Bounds on the magnetization curve of the spin-1/2 Heisenberg antiferromagnet on a 1/3-depleted body-centred cubic lattice, J = (3/4, 3/4, 1, 1)

Spins 1/2 sit on an infinite body-centred cubic lattice with 1/3 of its sites removed. Its 3D cell has six sites (A, B1, B2, C1, C2, D), and C1(−1,0,0) is C1 shifted by (−1,0,0) cells. Each cell's 16 bonds form four symmetry classes:
class 1, J₁ = 3/4: B1–C1, B1–C1(−1,0,0), B2–C2, B2–C2(−1,0,0) (making chains)
class 2, J₂ = 3/4: A–C1(0,−1,0), A–C1(−1,−1,0), A–C2(0,0,−1), A–C2(−1,0,−1) (making one-dimensional strands)
class 3, J₃ = 1: A–B1, A–B1(1,0,0), A–B2, A–B2(−1,0,0) (making one-dimensional strands)
class 4, J₄ = 1: B1–D, B1–D(−1,0,0), B2–D, B2–D(1,0,0) (making one-dimensional strands)
H = Σ J Sᵢ·Sⱼ − h Σ Sᶻᵢ counts each bond once, with ħ = 1. Bound the ground-state energy per site e at every h ≥ 0, and the field h* at which all spins become polarized.

Decimal bounds and ranges are rounded outwards (lower ends down, upper ends up). Gaps and the trial energy's size come from the rounded bounds.

Let c₁, c₂, c₃, c₄ be the mean of ⟨S·S⟩ over each class, and m that of ⟨Sᶻ⟩, which by site letter is m = (1/6)m(A) + (1/3)m(B) + (1/3)m(C) + (1/6)m(D). Then e = (1/2)c₁ + (1/2)c₂ + (2/3)c₃ + (2/3)c₄ − hm. A piece with total spin T has Tᶻ ≤ T, so any rising line under its levels, plotted against T, is an operator inequality in Tᶻ. Averaged over the piece's symmetry copies, it holds for these means in any state. S₁, S₂, … are a piece's spins as listed, and a sum of spins shares its letter with its quantum number.

The bond B1–C1 has levels −3/4, 1/4 at T = 0, 1, so c₁ ≥ max[−3/4, m(B) + m(C) − 3/4].
The bond A–C1(0,−1,0) likewise gives c₂ ≥ max[−3/4, m(A) + m(C) − 3/4].
The bond A–B1 likewise gives c₃ ≥ max[−3/4, m(A) + m(B) − 3/4].
The bond B1–D likewise gives c₄ ≥ max[−3/4, m(B) + m(D) − 3/4].
(a) On the four-arm star {A, B1, B2, B1(1,0,0), B2(−1,0,0)}, K = S₂+S₃+S₄+S₅ and T = S₁+K give S₁·K = (1/2)T(T+1) − (1/2)K(K+1) − 3/8. Its lowest level for each T is −1, −3/2, 1 at T = 1/2, 3/2, 5/2, and Tᶻ averages to m(A) + 4m(B). So
  4c₃ ≥ max[−3/2, (5/2)m(A) + 10m(B) − 21/4].
(b) On the six-arm star {B1, A, C1, D, A(−1,0,0), C1(−1,0,0), D(−1,0,0)}, K = S₂+…+S₇ and T = S₁+K give S₁·K = (1/2)T(T+1) − (1/2)K(K+1) − 3/8. Its lowest level for each T is −1, −3/2, −2, 3/2 at T = 1/2, 3/2, 5/2, 7/2, and Tᶻ averages to 2m(A) + m(B) + 2m(C) + 2m(D). So
  2c₁ + 2c₃ + 2c₄ ≥ max[−2, 7m(A) + (7/2)m(B) + 7m(C) + 7m(D) − 43/4].
(c) The four-arm star {A, C1(0,−1,0), C2(0,0,−1), C1(−1,−1,0), C2(−1,0,−1)} has the levels of (a), and Tᶻ averages to m(A) + 4m(C). So
  4c₂ ≥ max[−3/2, (5/2)m(A) + 10m(C) − 21/4].
(d) On the complete bipartite graph of 2 + 3 sites {B1, B2(−1,0,0), A, D, D(−1,0,0)}, K = S₁+S₂, L = S₃+S₄+S₅ and T = K+L give K·L = (1/2)T(T+1) − (1/2)L(L+1) − (1/2)K(K+1). Its lowest level for each T is −5/2, −1, 3/2 at T = 1/2, 3/2, 5/2, and Tᶻ averages to m(A) + 2m(B) + 2m(D). So
  2c₃ + 4c₄ ≥ max[−5/2, (3/2)m(A) + 3m(B) + 3m(D) − 13/4, (5/2)m(A) + 5m(B) + 5m(D) − 19/4].

Minimizing e under these, with c₁ ≤ 1/4, c₂ ≤ 1/4, c₃ ≤ 1/4, c₄ ≤ 1/4, |m(A)| ≤ 1/2, |m(B)| ≤ 1/2, |m(C)| ≤ 1/2 and |m(D)| ≤ 1/2, gives a broken line:
h | optimal c₁, c₂, c₃, c₄ | optimal m(A), m(B), m(C), m(D) | e ≥
0 to 3 | −3/16, −3/8, −3/8, −7/16 | 0, 3/16, 3/8, 1/16 | −79/96 − (19/96)h
3 to 15/4 | 0, −3/8, −3/8, −1/4 | 0, 3/8, 3/8, 1/8 | −29/48 − (13/48)h
15/4 to 17/4 | −3/32, −7/32, −3/8, −1/16 | 1/8, 1/4, 13/32, 7/16 | −43/96 − (5/16)h
17/4 to 5 | −1/16, −13/48, −3/8, 1/24 | 1/12, 7/24, 19/48, 1/2 | −7/18 − (47/144)h
5 to 21/4 | 0, −3/8, −3/8, 1/8 | 0, 3/8, 3/8, 1/2 | −17/48 − (1/3)h
21/4 to 23/4 | 1/8, −1/16, −3/8, 1/8 | 0, 3/8, 1/2, 1/2 | −13/96 − (3/8)h
above 23/4 | 1/4, 1/4, 1/4, 1/4 | 1/2, 1/2, 1/2, 1/2 | 7/12 − (1/2)h
As e is concave in h, and its slope is at least −1/2, only the corners need proof, each by a positive combination of the inequalities. For example:
  h = 0: e = (1/12)c₃ + (1/2)(c₁ + c₃ + c₄) + (1/2)c₂ + (1/12)(c₃ + 2c₄) ≥ −1/32 − 1/2 − 3/16 − 5/48 = −79/96
  h = 17/4: e = (1/2)(c₁ − m(B) − m(C)) + (2/9)(c₂ − m(A) − m(C)) + (5/24)(c₃ − m(A) − m(B)) + (1/2)(c₄ − m(B) − m(D)) + (3/8)c₃ + (5/144)(8c₂ − 5m(A) − 20m(C)) + (1/48)(4c₃ + 8c₄ − 5m(A) − 10m(B) − 10m(D)) ≥ −3/8 − 1/6 − 5/32 − 3/8 − 9/64 − 35/96 − 19/96 = −341/192
  h = 23/4: e = (1/6)(−m(C)) + (7/24)(−m(D)) + (1/2)(c₁ − m(B) − m(C)) + (11/18)(c₃ − m(A) − m(B)) + (2/3)(c₄ − m(B) − m(D)) + (1/144)(8c₃ − 5m(A) − 20m(B)) + (1/16)(8c₂ − 5m(A) − 20m(C)) ≥ −1/12 − 7/48 − 3/8 − 11/24 − 1/2 − 7/96 − 21/32 = −55/24

Trial states give upper bounds. In the cone state the spins have azimuth 0° at A, 180° at B1, 180° at B2, 0° at C1, 0° at C2, 0° at D, advancing by 0°, 180° and 180° per cell along the axes, and one polar angle θ. So e ≤ −(7/12) sin²θ + (7/12) cos²θ − (1/2)h cos θ, which is least at cos θ = (3/14)h, up to 1.
State 1 has all spins up: c₁ = 1/4, c₂ = 1/4, c₃ = 1/4, c₄ = 1/4 and m = 1/2, so e ≤ 7/12 − (1/2)h.

The pieces are added one at a time below. Gaps are relative to 0.583, the size of the trial energy at h = 0. The last column is what the inequalities allow once e is at most the trial energy, before that is rounded.
h | e ≥ from bonds | with (a) | with (b) | with (c) | with (d) | e ≤ | gap | m over its saturated value
0 | −1.750 | −1.500 | −1.063 | −0.875 | −0.823 | −0.583 (cone) | 41% | ≤ 0.56
1 | −1.750 | −1.500 | −1.209 | −1.063 | −1.021 | −0.636 (cone) | 66% | ≤ 0.70
2 | −1.750 | −1.500 | −1.355 | −1.271 | −1.219 | −0.797 (cone) | 72% | ≤ 0.80
3 | −1.750 | −1.500 | −1.500 | −1.480 | −1.417 | −1.065 (cone) | 60% | 0.16 to 0.90
4 | −1.917 | −1.730 | −1.730 | −1.719 | −1.698 | −1.440 (cone) | 44% | 0.30 to 0.98
5 | −2.250 | −2.105 | −2.105 | −2.021 | −2.021 | −1.916 (state 1) | 18% | 0.50 to 1.00

Above h = 23/4 the lower bound equals the polarized state's energy, so h* ≤ 23/4. The cone is lower than that state up to h = 14/3. Small tilts εu, with u = 3, −2, −2, 1, 1, 1 on A, B1, B2, C1, C2, D and reversed with each step along the second or third axis, do better. As Σ(uᵢ − uⱼ)² is 36, 64, 100 and 36 by class, they change a cell's energy by ε²/2 times hΣSᵢuᵢ² − ΣJSᵢSⱼ(uᵢ − uⱼ)² = 10h − 211/4, which is negative for h < 211/40. So 5.275 ≤ h* ≤ 5.750.